Raising a lower bound a few operators at a time: 6 electrons in 5 orbitals of ethenethiol

Ethenethiol (C₂H₄S, SMILES C=CS, with its heavy atoms numbered from the left). Bond lengths in Å: C1–C2 1.32; C2–H6 1.08. We keep 6 electrons in 5 localized RHF/def2-SVP orbitals, and freeze the other 26. Filled in the mean field: 1 = σ(C2–H6), 2 = π(C1–C2), 3 = p(S). Empty: 4 = π*(C1–C2), 5 = σ*(C2–H6).

Let a_p and b_p remove an up and a down electron from orbital p, and E_pq = a_p†a_q + b_p†b_q. Then H = Σ h_pq E_pq + ½ Σ (pq|rs) (E_pq E_rs − δ_qr E_ps) is defined by these rounded integrals, with h_pq = h_qp and (pq|rs) = (qp|rs) = (rs|pq). Any others are set to zero. That can drop small repulsion integrals, apart from their mean field, which we add to h. With that and the rounding, this H is only a model of the active space. Energies are in millihartree.
h11 = −2610, h22 = −2021, h33 = −1770, h44 = −1779, h55 = −1691, h15 = −201, h23 = −111, h24 = 287, h34 = 70
(11|11) = 706, (11|22) = 368, (11|33) = 238, (11|44) = 400, (11|55) = 645, (22|22) = 453, (22|33) = 227, (22|44) = 459, (22|55) = 367, (33|33) = 461, (33|44) = 244, (33|55) = 234, (44|44) = 491, (44|55) = 400, (55|55) = 645
(12|12) = 17, (14|14) = 25, (15|15) = 153, (23|23) = 6, (24|24) = 133, (25|25) = 11, (34|34) = 18, (45|45) = 19
(11|15) = 9, (11|23) = 20, (11|24) = −113, (11|34) = −29, (22|15) = 73, (22|34) = −41, (33|15) = 28, (33|23) = 9, (33|24) = −40, (33|34) = 43, (44|15) = 89, (44|23) = 3, (44|24) = −11, (44|34) = −43, (55|23) = 19, (55|24) = −110, (55|34) = −29
(12|13) = 3, (12|14) = −20, (12|25) = 11, (12|35) = 2, (12|45) = −15, (13|14) = −3, (13|25) = 2, (13|45) = −2, (14|25) = −14, (14|35) = −2, (14|45) = 19, (15|23) = 6, (15|24) = −37, (15|34) = −9, (23|24) = −24, (24|34) = −5, (25|35) = 2, (25|45) = −14, (35|45) = −2

E₀ is the lowest energy of this finite-basis H for 6 electrons with total spin 0. ⟨H⟩ is linear in the moments γ_pq = ⟨E_pq⟩ and Γ(pq|rs) = ⟨E_pq E_rs⟩ − δ_qr γ_ps, the spin-free one- and two-electron reduced density matrices (RDMs). As H is real, we can take the state to be real, with γ_pq = γ_qp and Γ(pq|rs) = Γ(rs|pq) = Γ(qp|sr). Minimizing ⟨H⟩ over all values of the moments that meet a chosen set of necessary conditions is a semidefinite program, and gives a lower bound (the variational 2-RDM method, or bootstrap).

Our operators are the excitations E_pq, the triplet excitations M_pq = √6 b_p†a_q, the singlet pairs S_pq = b_q a_p + b_p a_q, the triplet pairs T_pq = √6 a_q a_p, the hole pairs S† and T†, and c_p = √2 a_p and c†. The square roots only clear fractions. Averaging a state over all directions of its spin leaves γ and Γ unchanged, so we always do so, for trial states too. Then γ and Γ determine the averages of our operators' products. Normal ordering gives
⟨E_pq†E_rs⟩ = δ_pr γ_qs + Γ(qp|rs)
⟨M_pq†M_rs⟩ = 3δ_pr γ_qs − Γ(qp|rs) − 2Γ(qs|rp)
⟨S_pq†S_rs⟩ = Γ(pr|qs) + Γ(ps|qr)
For holes, add 2δ_pq w_rs + 2δ_rs w_pq − δ_ps w_rq − δ_rq w_ps to each Γ(pq|rs), where w = δ − γ.

The N-representability conditions that we impose are:
- Sum rules, two for the number of electrons and one for the total spin: Σ γ_pp = 6, Σ_r Γ(pq|rr) = 5γ_pq and Σ_r Γ(pr|rq) = −γ_pq.
- Box bounds: 0 ≤ γ_pp ≤ 2, 0 ≤ Γ(pp|qq) ≤ 4, and any other γ is within ±1 and Γ within ±2.
- ⟨A†A⟩ ≥ 0 for each single operator A above.
- The square O†O has ⟨O†O⟩ ≥ 0 for every real combination O of the operators in a chosen basis, so that their moment matrix ⟨A†B⟩ is positive semidefinite. It has a block for each type of operator, and the constant 1 counts as type E. Complete blocks give the P (S, T), Q (S†, T†) and G (E, M) conditions.

This H is small enough to diagonalize, so we do that first. To make a trial state, we take the main kets of the exact lowest state, and optimize and round their amplitudes. This trial state, which we don't normalize, gives an upper bound. In its kets, pq creates the singlet pair a_p†b_q† + a_q†b_p†, and pp creates a_p†b_p†.
ψ = 200|11 22 33⟩ − 38|11 33 44⟩ − 17|22 33 55⟩ − 4|11 23 44⟩ − 4|12 33 45⟩ − 3|11 22 44⟩ − 3|22 33 44⟩ + 3|33 44 55⟩ + |15 24 33⟩
Its energy is U ≈ −7937.612, and its correlation energy, counted from its first ket, is 42. The orbitals hold 1.98, 1.93, 2.00, 0.07 and 0.02 electrons. By the gap we mean U minus the lower bound, and by a gain or loss a rise or fall of the lower bound. We also solve with complete blocks beforehand, and use that bound and E₀ to judge our progress and decide when to stop.

We start from the 77 operators that come nearest to annihilating ψ, and add 3 by a quick search that, after each solve, takes the candidate with the highest estimated gain per operator. That gives this basis:
Block E: all but the constant, E11, E22, E33, E41, E42, E43 and E53
Block M: all but M41, M42, M43, M51, M52 and M53
Block S: all but S11, S12, S13, S22, S23 and S33
Block S†: all but S45† and S55†
Block T: all but T12, T13 and T23
Block T†: all but T45†
Block c: c4, c5
Block c†: c1†, c2†, c3†
The bound is then −7990.3.

At each step we look for single operators or small groups that would rule out the current minimizer, and shortlist them, mainly by cheap estimates that use ψ. We try each candidate by solving again, and keep the one that raises the bound most per operator. Those that we show or work through are picked afterwards: the winner, and a sample that favours large gains and violations. Choices are made before rounding, and ties or very near ties are broken arbitrarily. Gains, losses and computed bounds follow from the rounded gaps, so a very small gain or loss shows as zero. Moments, matrix entries, weights and other diagnostics are each rounded from unrounded values, so they can disagree in the last digits, or show as zero when small. Numbers are computed in floating point unless they are called proved. Proved bounds are rounded outwards, and the windows between them come from the printed numbers, as do percentages. By the minimizer we mean the optimal moments, taken near their analytic centre if they aren't unique.

The dual solution is a certificate: it writes ⟨H⟩ as the bound plus nonnegative terms, such as weighted squares. A term's slack is its value in ψ, so the slacks add up to the gap and show where the bound, or ψ, falls short. In a tight certificate, an operator's square can therefore have a large weight only if the operator nearly annihilates ψ. A certificate's split into squares isn't unique, so squares that we quote in different places can come from different splits. If a square averages to −v at the minimizer, forcing it up to zero should raise the bound by about kv²/2, where k is its stiffness. A new operator often gains more than that, since it allows other squares too. One extra solve gives the stiffness of every square: 1/k = gᵀ(∇²Φ)⁻¹g, where g is the gradient of that average with respect to the independent moments, and Φ = −μ Σ log det is the interior-point solver's barrier, summed over the blocks and scalar inequalities, at the central path's point with μ = gap/200.

Step 1. The gap is 52.7. We try 24 candidates, and show 7.
(a) The minimizer has Γ(14|35) = 2 (0.00 in ψ; coefficient −4 in ⟨H⟩, counting every term with this moment). For A = S13† and B = S45†,
⟨A†A⟩ = 2 − γ11 − γ33 + Γ(11|33) + Γ(13|31) = 0.00
⟨A†B⟩ = Γ(14|35) + Γ(15|34) = 1.96, ⟨B†B⟩ = 2 − γ44 − γ55 + Γ(44|55) + Γ(45|54) = 1.83
So O = A − 0.6B has ⟨O†O⟩ = −1.7, against 0.69 in ψ.
Adding S45† would give the enlarged matrix the lowest eigenvalue −1.4, whose eigenvector's square has stiffness 64, which suggests a gain of 63, except that a gain can't exceed the gap. It gains 23.2.
(b) The minimizer has Γ(15|15) = −0.32 (−0.17 in ψ; coefficient 153 in ⟨H⟩), Γ(11|11) = 1.944 (1.98 in ψ), γ11 = 1.971, γ55 = 0.03 and Γ(55|55) = 0.00. For O = S11† + 0.2 S55†,
⟨O†O⟩ = [4 − 4γ11 + 2Γ(11|11)] + 0.04[4 − 4γ55 + 2Γ(55|55)] + 0.8Γ(15|15) = 0.004 + 0.155 − 0.256 = −0.097, against 0.054 in ψ.
Adding S55† would give eigenvalue −0.10 and stiffness 930, so we expect 4.7. It gains 8.8.
Gains from other candidates: E42 → 23.0; M42 → 9.2; M43 → 7.7; M51 → 15.4; S13 → 7.3.
We keep S45†, which puts a singlet pair into π*(C1–C2) and σ*(C2–H6). The new certificate has S45† in the square of S12† − 0.13 S14† − 0.13 S45† + 0.1 S13† + …, with weight 152, and its cross terms with S45† supply −39 of the coefficient −74 of Γ(15|24) in ⟨H⟩.

Step 2. The gap is 29.52. We try 20 candidates, and show 9.
Slack in each block or other part of the certificate, leaving out any that rounds to zero: E 17.5, M 4.8, S 0.3, S† 6.4, T† 0.5.
Terms with most slack, taking at most one from each block: the square of E15 − 0.23 E24 + 0.22 E51 − 0.09 E34 + … with weight 353 has 15; the square of S11† + 0.27 S22† + 0.19 S34† − 0.17 S23† + … with weight 107 has 3.4.
(a) The minimizer has Γ(15|15) = −0.35 (−0.17 in ψ; coefficient 153 in ⟨H⟩), γ11 = 1.96, γ55 = 0.038, Γ(11|55) = 0.03 and Γ(15|51) = 0.03. For O = M15 − 0.2 M51,
⟨O†O⟩ = [3γ55 − 2Γ(11|55) − Γ(15|51)] + 0.04[3γ11 − 2Γ(11|55) − Γ(15|51)] + 1.2Γ(15|15) = 0.024 + 0.232 − 0.420 = −0.164, against 0.081 in ψ.
Adding M51 would give eigenvalue −0.16 and stiffness 300, so we expect 3.8. It gains 4.99.
(b) The minimizer has Γ(11|11) = 1.93 and Γ(55|55) = 0.004. For O = S55 + 0.2 S11,
⟨O†O⟩ = 2Γ(55|55) + 0.08Γ(11|11) + 0.8Γ(15|15) = 0.008 + 0.154 − 0.280 = −0.118, against 0.053 in ψ.
Adding S11 would give eigenvalue −0.12 and stiffness 580, so we expect 4.2. It gains 6.35.
Gains from other candidates: the constant → 0.32; E33 → 0.32; E42 → 10.04; M41 → 1.13; M52 → 0.62; S12 → 0.25; S55† → 11.46.
We keep S55†, which puts a singlet pair into σ*(C2–H6). To see why S11† and S55† go together, note that S11†|22 33 55⟩ = S55†|11 22 33⟩. These kets have amplitudes −17 and 200 in ψ, so they cancel in S11† + 0.085 S55†. Its square averages to 0.00090 in ψ, against 0.029 for S11† alone. The new certificate has S55† in the square of S11† − 0.16 S15† + 0.14 S22† + 0.12 S55† + …, with weight 175, and its cross terms with S55† supply 81 of the coefficient 153 of Γ(15|15) in ⟨H⟩.

Step 3. The gap is 18.06. We try 21 candidates, and show 7.
Terms with most slack: the square of E15 − 0.37 E24 − 0.19 E34 + 0.18 E51 + … with weight 197 has 6.8; the square of M45 + 0.34 M25 − 0.24 M21 − 0.2 M31 + … with weight 69 has 3.4.
The minimizer has Γ(15|15) = −0.223 (−0.17 in ψ; coefficient 153 in ⟨H⟩), Γ(15|55) = 0.0050 (0.000 in ψ; coefficient 0 in ⟨H⟩), Γ(11|11) = 1.97, Γ(11|15) = 0.001, Γ(11|55) = 0.001, Γ(15|51) = 0.001 and Γ(55|55) = 0.0243. For O = S55 − 0.8 S15 + 0.1 S11,
⟨O†O⟩ = 2Γ(55|55) + 0.64[Γ(11|55) + Γ(15|51)] + 0.02Γ(11|11) − 3.2Γ(15|55) + 0.4Γ(15|15) − 0.32Γ(11|15) = 0.0486 + 0.0013 + 0.0394 − 0.0160 − 0.0892 − 0.0003 = −0.0162, against 0.0021 in ψ.
Adding S11 would give eigenvalue −0.012 and stiffness 4900, so we expect 0.35. It gains 0.48.
Other candidates:
add | lowest eigenvector of the enlarged matrix | eigenvalue −v | eigenvector's square in ψ | k | kv²/2 | gain
E42 | 0.7 E15 − 0.7 E24 − 0.3 E42 + 0.2 E51 + … | −0.14 | 0.051 | 1300 | 13 | 11.61
M42 | 0.7 M24 − 0.5 M44 + 0.3 M55 − 0.2 M42 + … | −0.021 | 0.010 | 1200 | 0.26 | 0.58
M51 | 0.8 M15 − 0.4 M44 + 0.4 M55 − 0.09 M51 + … | −0.0094 | 0.0069 | 1200 | 0.05 | 0.10
M52 | 0.9 M14 + 0.3 M12 − 0.2 M45 + 0.09 M52 + … | −0.0065 | 0.039 | 1600 | 0.03 | 0.06
S12 | 0.8 S45 − 0.7 S25 − 0.08 S12 + 0.03 S35 + … | −0.0079 | 0.010 | 4900 | 0.15 | 0.33
T45† | 0.8 T12† − 0.6 T13† − 0.1 T14† + 0.08 T45† + … | −0.0042 | 0.038 | 1300 | 0.01 | 0.03
We keep E42, which moves an electron from π(C1–C2) to π*(C1–C2). Note that E24|11 33 44⟩ = E42|11 22 33⟩. These kets have amplitudes −38 and 200 in ψ, so they cancel in E24 + 0.19 E42. Its square averages to 0.0025 in ψ, against 0.072 for E24 alone. The new certificate has E42 in the square of E32 − 0.88 E24 + 0.7 E15 − 0.19 E42 + …, with weight 119, and its cross terms with E42 supply −32 of the coefficient −74 of Γ(15|24) in ⟨H⟩.

Step 4. The gap is 6.45. We try 22 candidates, and show 11.
Slack by part: E 1.5, M 2.3, S 0.4, S† 1.7, T† 0.6.
Terms with most slack: the square of M45 + 0.45 M25 − 0.42 M31 − 0.07 M21 + … with weight 45 has 2.0; the square of S11† + 0.26 S22† + 0.15 S34† + 0.12 S55† + … with weight 184 has 0.9.
(a) The minimizer has Γ(44|44) = 0.0647 (0.072 in ψ), Γ(24|24) = −0.371 (−0.365 in ψ; coefficient 133 in ⟨H⟩) and Γ(22|22) = 1.92. For O = S44 + 0.2 S22,
⟨O†O⟩ = 2Γ(44|44) + 0.08Γ(22|22) + 0.8Γ(24|24) = 0.1294 + 0.1536 − 0.2968 = −0.0138, against 0.0052 in ψ.
Adding S22 would give eigenvalue −0.030 and stiffness 1800, so we expect 0.81. It gains 1.27.
(b) The minimizer has Γ(15|15) = −0.221 (−0.17 in ψ; coefficient 153 in ⟨H⟩), Γ(11|11) = 1.97 and Γ(55|55) = 0.014. For O = S55 + 0.1 S11,
⟨O†O⟩ = 2Γ(55|55) + 0.02Γ(11|11) + 0.4Γ(15|15) = 0.028 + 0.039 − 0.088 = −0.021, against 0.0010 in ψ.
Adding S11 would give eigenvalue −0.027 and stiffness 2700, so we expect 1.0. It gains 1.30.
(c) The minimizer has Γ(44|55) = 0.036 (0.003 in ψ). For A = E55, B = E11, C = E22 and D = E44,
⟨A†A⟩ = γ55 + Γ(55|55) = 0.041
⟨A†B⟩ = Γ(11|55) = 0.002, ⟨B†B⟩ = γ11 + Γ(11|11) = 3.946
⟨A†C⟩ = Γ(22|55) = 0.029, ⟨B†C⟩ = Γ(11|22) = 3.822, ⟨C†C⟩ = γ22 + Γ(22|22) = 3.849
⟨A†D⟩ = Γ(44|55) = 0.036, ⟨B†D⟩ = Γ(11|44) = 0.125, ⟨C†D⟩ = Γ(22|44) = 0.004, ⟨D†D⟩ = γ44 + Γ(44|44) = 0.140
So O = A + 0.8B − 0.8C − 0.8D has ⟨O†O⟩ = −0.028, against 0.0045 in ψ.
Adding E11 and E22 would give eigenvalue −0.018 and stiffness 7500, so we expect 1.2. They gain 2.13, and separately they gain 0.08 and 0.15.
Gains from other candidates: E22 → 0.15; E22 and E33 → 1.27; E33 → 0.11; E41 → 0.20; M41 → 0.06; M42 → 0.36; M51 → 0.29; S11 and S22 → 2.12.
We keep S11, which takes a singlet pair from σ(C2–H6). Note that S55|22 33 55⟩ = S11|11 22 33⟩. These kets have amplitudes −17 and 200 in ψ, so they cancel in S55 + 0.085 S11. Its square averages to 0.00003 in ψ, against 0.028 for S55 alone. The new certificate has S11 in the square of S55 − 0.41 S15 + 0.1 S11 − 0.08 S24 + …, with weight 86, and its cross terms with S11 supply 34 of the coefficient 153 of Γ(15|15) in ⟨H⟩.

Step 5. The gap is 5.15. We try 22 candidates, and show 7.
The minimizer has Γ(45|54) = −0.015 (0.001 in ψ; coefficient 19 in ⟨H⟩) and γ15 = −0.020 (0.000 in ψ; coefficient −402 in ⟨H⟩). For A = E45, B = E25, C = E21 and D = E41,
⟨A†A⟩ = γ55 + Γ(45|54) = 0.0081
⟨A†B⟩ = Γ(25|54) = 0.00528, ⟨B†B⟩ = γ55 + Γ(25|52) = 0.0152
⟨A†C⟩ = Γ(12|45) = 0.0151, ⟨B†C⟩ = γ15 + Γ(12|25) = 0.0020, ⟨C†C⟩ = γ11 + Γ(12|21) = 0.061
⟨A†D⟩ = γ15 + Γ(14|45) = −0.023, ⟨B†D⟩ = Γ(14|25) = 0.117, ⟨C†D⟩ = Γ(12|41) = 0.041, ⟨D†D⟩ = γ11 + Γ(14|41) = 1.92
So O = A − 0.7B − 0.3C + 0.06D has ⟨O†O⟩ = −0.0017, against 0.015 in ψ.
Adding E41 would give eigenvalue −0.0043 and stiffness 24000, so we expect 0.22. It gains 0.31.
Other candidates:
add | eigenvector | −v | in ψ | k | kv²/2 | gain
E11, E22 | 0.6 E24 − 0.4 E55 + 0.4 E44 + 0.4 E22 + … | −0.0093 | 0.0022 | 12000 | 0.52 | 0.98
E22 | 0.9 E24 + 0.4 E15 − 0.2 E55 + 0.03 E22 + … | −0.0025 | 0.0056 | 34000 | 0.11 | 0.20
M42 | 0.7 M24 − 0.4 M44 − 0.4 M15 − 0.2 M42 + … | −0.031 | 0.021 | 1000 | 0.48 | 0.97
M42, M51 | 0.7 M24 − 0.7 M15 − 0.2 M42 − 0.1 M44 + … | −0.086 | 0.012 | 310 | 1.1 | 1.86
S12 | 0.8 S45 − 0.6 S25 + 0.09 S35 − 0.08 S12 + … | −0.0089 | 0.0091 | 12000 | 0.48 | 0.47
S22 | 0.7 S44 + 0.6 S55 + 0.4 S24 + 0.1 S22 + … | −0.027 | 0.0047 | 1200 | 0.44 | 0.82
We keep M42, which moves an electron from π(C1–C2) to π*(C1–C2) and flips its spin. Note that M24|11 33 44⟩ = −M42|11 22 33⟩. These kets have amplitudes −38 and 200 in ψ, so they cancel in M24 − 0.19 M42. Its square averages to 0.0047 in ψ, against 0.21 for M24 alone. The new certificate has M42 in the square of M24 + 0.79 M11 + 0.64 M22 − 0.22 M42 + …, with weight 38, and its cross terms with M42 supply 49 of the coefficient 133 of Γ(24|24) in ⟨H⟩.

Step 6. The gap is 4.18. We try 19 candidates.
Slack by part: E 1.16, M 1.18, S 0.35, S† 1.00, T† 0.49.
Terms with most slack: the square of E45 + 0.96 E12 − 0.57 E21 − 0.47 E31 + … with weight 39 has 0.7; the square of M24 + 0.7 M11 + 0.68 M55 + 0.48 M22 + … with weight 37 has 0.6.
As a check, we then solve for each operator not yet in block E, with these gains: the constant → 0.02; E11 → 0.01; E22 → 0.02; E33 → 0.02; E41 → 0.06; E43 → 0.04; E53 → 0.00.
And for each not yet in block M: M41 → 0.02; M43 → 0.23; M51 → 0.89; M52 → 0.02; M53 → 0.00.
And for each not yet in block S: S12 → 0.05; S13 → 0.00; S22 → 0.47; S23 → 0.00; S33 → 0.00.
The same check in block T† gives only gains that round to zero.
The best of these is also the best of our candidates. We keep M51, which moves an electron from σ(C2–H6) to σ*(C2–H6) and flips its spin. Note that M15|22 33 55⟩ = −M51|11 22 33⟩. These kets have amplitudes −17 and 200 in ψ, so they cancel in M15 − 0.085 M51. Its square averages to 0.0024 in ψ, against 0.045 for M15 alone. The new certificate has M51 in the square of M24 + 0.62 M55 − 0.56 M15 + 0.08 M51 + …, with weight 27, and its cross terms with M51 supply −8.5 of the coefficient −28 of Γ(14|25) in ⟨H⟩.

Step 7. The gap is 3.29. We try 19 candidates, and show 10.
(a) The minimizer has Γ(33|44) = 0.154 (0.145 in ψ). For A = M34, B = M42 and C = M43,
⟨A†A⟩ = 3γ44 − 2Γ(33|44) − Γ(34|43) = 0.00587
⟨A†B⟩ = −3Γ(24|34) = −0.155, ⟨B†B⟩ = 3γ22 − 2Γ(22|44) − Γ(24|42) = 5.76
⟨A†C⟩ = −3Γ(34|34) = 0.116, ⟨B†C⟩ = 3γ23 − 2Γ(23|44) − Γ(24|43) = 0.00, ⟨C†C⟩ = 3γ33 − 2Γ(33|44) − Γ(34|43) = 5.76
So O = A + 0.03B − 0.02C has ⟨O†O⟩ = −0.00058, against 0.00077 in ψ.
Adding M43 would give eigenvalue −0.0051 and stiffness 20000, so we expect 0.26. It gains 0.27.
(b) The minimizer has Γ(45|45) = −0.0049 (0.002 in ψ; coefficient 19 in ⟨H⟩), Γ(25|25) = −0.031 (0.000 in ψ; coefficient 11 in ⟨H⟩), Γ(11|11) = 1.98, Γ(12|12) = 0.01, Γ(14|14) = −0.035, Γ(15|15) = −0.179, Γ(22|22) = 1.92, Γ(24|24) = −0.372, Γ(44|44) = 0.074 and Γ(55|55) = 0.017. For O = S44 + S55 + 0.2 S22 + 0.1 S11,
⟨O†O⟩ = 2Γ(44|44) + 2Γ(55|55) + 0.08Γ(22|22) + 0.02Γ(11|11) + 4Γ(45|45) + 0.8Γ(24|24) + 0.4Γ(14|14) + 0.8Γ(25|25) + 0.4Γ(15|15) + 0.08Γ(12|12) = 0.375 (diagonal) − 0.427 (cross terms) = −0.052, against 0.0046 in ψ.
Adding S22 would give eigenvalue −0.027 and stiffness 840, so we expect 0.31. It gains 0.44.
Gains from other candidates: E11 and E22 → 0.55; E11 and E33 → 0.29; E22 and E33 → 0.18; E41 → 0.08; E43 → 0.07; M41 and M52 → 0.16; M52 → 0.04; S12 → 0.01.
We keep S22, which takes a singlet pair from π(C1–C2).

Step 8. The gap is 2.847. We try 17 candidates, and show 8.
Slack by part: single operators 0.28, E 1.17, M 0.36, S 0.29, S† 0.46, T 0.02, T† 0.27.
Terms with most slack: the square of E45 + 0.71 E12 − 0.59 E31 − 0.56 E21 + … with weight 51 has 0.7; the square of S15 + 0.95 S24 − 0.73 S55 + 0.69 S44 + … with weight 25 has 0.22.
add | eigenvector | −v | in ψ | k | kv²/2 | gain
E11, E22 | 0.5 E55 − 0.4 E22 + 0.4 E11 − 0.4 E44 + … | −0.0040 | 0.0011 | 35000 | 0.28 | 0.446
E11, E22, E43 | 0.5 E24 − 0.4 E55 + 0.4 E22 − 0.4 E11 + … | −0.0049 | 0.0013 | 36000 | 0.43 | 0.745
E41 | 0.6 E35 + 0.5 E45 + 0.4 E14 + 0.03 E41 + … | −0.00053 | 0.0035 | 41000 | 0.006 | 0.011
M43 | 0.8 M24 − 0.5 M34 − 0.3 M44 + 0.03 M43 + … | −0.0050 | 0.0033 | 17000 | 0.21 | 0.234
S12 | 0.9 S45 − 0.4 S25 + 0.1 S14 − 0.06 S12 + … | −0.0011 | 0.0030 | 12000 | 0.007 | 0.009
S23 | 0.8 S44 + 0.5 S24 + 0.2 S55 − 0.05 S23 + … | −0.0041 | 0.0025 | 21000 | 0.18 | 0.202
S33 | 0.7 S44 + 0.6 S24 + 0.3 S55 + 0.012 S33 + … | −0.00057 | 0.0032 | 97000 | 0.016 | 0.025
T45† | 0.9 T13† + 0.2 T12† + 0.2 T35† + 0.015 T45† + … | −0.00080 | 0.0012 | 33000 | 0.011 | 0.019
We keep E11, E22 and E43. The sum E11 + E55 counts the electrons in σ(C2–H6) and σ*(C2–H6) together, and that number fluctuates much less than its parts: its variance is 0.00086 in ψ, against 0.031 for E11 alone. The new certificate has E11 in the square of E24 − 0.9 E55 + 0.88 E22 − 0.87 E11 + 0.18 E42 + …, with weight 51, and its cross terms with E11 supply −105 of the coefficient −226 of Γ(11|24) in ⟨H⟩.

With 10 operators added, the bound is −7939.714 and the gap is 2.102. We stop here, because little is left to gain in this way.

To judge what completing one block would gain, we can add up kv²/2 over the negative eigenvectors that it would have at the last minimizer:
block | lowest eigenvalue | Σ kv²/2 | gain
E | −0.00038 | 0.008 | 0.044
M | −0.0028 | 0.10 | 0.157
S | −0.0031 | 0.069 | 0.109
T | 0 | 0 | 0.000
T† | −0.00018 | 0.001 | 0.003
Completing every block, which gives all of P, Q and G, would leave a gap of 1.871. Adding the T1 and T2 conditions as well, ⟨O†O + OO†⟩ ≥ 0 for every cubic O, would leave 0.344.

A cheaper search takes the candidate with the highest score per operator at each step, without trying the others. Let −v be the lowest eigenvalue that the candidate's block would have at the minimizer, and s the average in ψ of that eigenvector's square. To offset the factors √6, we divide the violations in blocks M, T and T† by 3 before comparing them. From the same start, each score picks up to 10 operators, and stops sooner if it finds no candidate that fits. These are its picks, and the gap after each:
By the violation v: S45† → 29.52; S55† → 18.06; E42 → 6.45; S22 → 5.18; S11 → 4.33; M42 and M51 → 2.847; S23 → 2.645; E43 → 2.477; S33 → 2.407.
By the relative violation v/(v + s): S11 → 46.5; S55† → 42.6; S45† → 17.58; S22 → 16.48; E42 → 4.33; S23 → 4.10; S33 → 3.99; M42 → 3.50; M51 → 2.574; M43 → 2.482.
By their product v²/(v + s): S45† → 29.52; S55† → 18.06; E42 → 6.45; S22 → 5.18; S11 → 4.33; M42 and M51 → 2.847; S23 → 2.645; E11 and E22 → 2.347.
The search above left 2.102 after 10 operators.

The sum-of-squares certificate for the conditions that we chose, rounded to rational numbers and verified in exact arithmetic, proves E₀ ≥ −7939.714. These are some of its main squares:
weight | operator | slack
360 | E15 + 0.13 E44 − 0.12 E24 − 0.12 E55 + … | 0.25
127 | E24 − 0.41 E55 + 0.41 E34 + 0.4 E22 + … | 0.15
105 | S11† + 0.16 S15† + 0.13 S22† + 0.09 S55† + … | 0.07
91 | S23† − 0.54 S22† + 0.25 S34† − 0.16 S24† + … | 0.02
75 | M15 − 0.2 M44 − 0.13 M22 − 0.12 M24 + … | 0.05
19 | M24 + 0.81 M34 + 0.66 M32 + 0.62 M55 + … | 0.04
Since E15 takes an electron from the nearly empty σ*(C2–H6), it nearly annihilates ψ, and its square averages to only 0.016 there.

With the trial state, we have proved −7939.714 ≤ E₀ ≤ −7937.611, a window of 2.103, or 5.0% of ψ's correlation energy. Our earlier diagonalization gave E₀ ≈ −7937.951, so the lower bound is off by 1.763 and the upper by 0.340.